Stretching zero-point energy of bromodichlorophosphine

Consider the 3 bonds of bromodichlorophosphine (SMILES ClP(Cl)Br), leaving out all other motion: 1 is P–Br (2.257 Å, a = 1.47 Å⁻¹); 2 and 3 are P–Cl (2.070 Å, a = 1.61 Å⁻¹). With Δrᵢ a bond's extension and aᵢ its Morse parameter, let xᵢ = aᵢΔrᵢ ∈ ℝ, pᵢ = −i∂/∂xᵢ and yᵢ = 1 − exp(−xᵢ). Wilson's kinetic matrix and B3LYP/def2-TZVPP force constants, rounded and without couplings under 0.4%, give symmetric matrices g and f. In cm⁻¹, H = p·gp + y·fy, with

p·gp = 1.64p₁² + 2.66(p₂² + p₃²) − 0.51(p₁p₂ + p₁p₃) − 0.53p₂p₃,
y·fy = 20600y₁² + 21800(y₂² + y₃²) + 5000(y₁y₂ + y₁y₃ + y₂y₃).

Bound its lowest eigenvalue E. All claims are about this model, not about experiment.

Bounds, including any figure marked "at least", are rounded outwards (lower ones down, upper ones up); within lower bounds, ε and d·η/2 are rounded up, and the bonds' energies down, while the full N is shrunk slightly. The percentages below come from the printed numbers.

Uncoupled, each bond would be a Morse oscillator with energy √(gᵢᵢfᵢᵢ) − gᵢᵢ/4, in all 183.394 + 2·240.142 = 663.678. Since |2gᵢⱼpᵢpⱼ| ≤ ε(gᵢᵢpᵢ² + gⱼⱼpⱼ²) for ε = |gᵢⱼ|/√(gᵢᵢgⱼⱼ), and likewise for f, paying for the cross terms leaves the shares (0.754, 0.777, 0.777) of the gᵢᵢ and (0.764, 0.767, 0.767) of the fᵢᵢ. So E ≥ 139.19 + 2·185.38 = 509.95, and with one quantum in bond 1 the next level is at least 786.49.

Completing a square with any vector field F(x) gives p·gp ≥ div F − F·g⁻¹F. Take F = N(y − η) for a matrix N with diagonal d, so that div F = Σdᵢ(1 − yᵢ), and put η = f⁻¹d/2. What remains is a quadratic form, and

E ≥ tr N − d·η/2 whenever f − Nᵀg⁻¹N ⪰ 0.

For N = diag(177.5, 235.9, 235.9) that matrix has the pivots 731, 139, 6.75, and E ≥ 649.3 − 1.36. The choice N = √(gf) makes the matrix vanish. Its trace is half the sum of the harmonic frequencies 361.3, 475.2, 476.6, which before their rounding is at least 656.571. It has d = (180.35, 238.11, 238.11) and η = (0.00327, 0.00456, 0.00456), whose unrounded values give d·η/2 ≤ 1.382. A rounded version that passes the test exactly is N = [180.35, −5, −5; 1.75, 238.1, 0.51; 1.75, 0.51, 238.1], which gives 655.168.

From above, take the product of exp(−bᵢ(1 − mᵢ)xᵢ + bᵢyᵢ), with b = (112.1, 90.53, 90.53) and means ⟨y⟩ = m = (0.00334, 0.00461, 0.00461). Its energy is 331.31 (kinetic) + 331.27 (variances) + 1.42 (m·fm). Ritz's method multiplies it by polynomials in y. Each distance below is to the best opposite bound, 655.20716 or 655.20731, relative to the anharmonic correction 1.382.

method | bound | distance | time
N diagonal | ≥ 647.94 | 526% | 20 ms
N full (9 entries) | ≥ 655.189 | 1.3% | 6 ms
degree 0 (1 function) | ≤ 664.1 | 643% | 10 ms
degree 2 (10 functions) | ≤ 655.42 | 15% | 20 ms
degree 4 (35 functions) | ≤ 655.2131 | 0.43% | 20 ms
degree 6 (84 functions) | ≤ 655.20747 | 0.022% | 20 ms
degree 8 (165 functions) | ≤ 655.20731 | 0.011% | 30 ms

Temple's inequality, with the variance 0.01755 at degree 8 and the next level's bound 786.49, gives E ≥ 655.20716. That beats the full N. So 655.20716 ≤ E ≤ 655.20731 for bromodichlorophosphine, and the uncoupled value is too high by at least 8.4.

Forcing some entries of N to zero, and maximizing its trace again, shows what the 2 kinds of pair with the largest |NᵢⱼNⱼᵢ| are worth; the loss is the fall in the lower bound. Couplings are relative to the geometric mean of the diagonal, and the correlation of the y's is the Ritz state's.

pairs | bonds | in g | in f | correlation | loss
(1,2) (1,3) | P–Br, P–Cl | −0.122 | 0.118 | −0.113 | 5.2
(2,3) | P–Cl, P–Cl | −0.100 | 0.115 | −0.101 | <0.3

Gaps and ratios use the printed bounds unless stated. Intermediate decimals and uncertified values are each rounded from full precision. The final lower bound is from Temple's inequality. The rounded N that is printed proves less.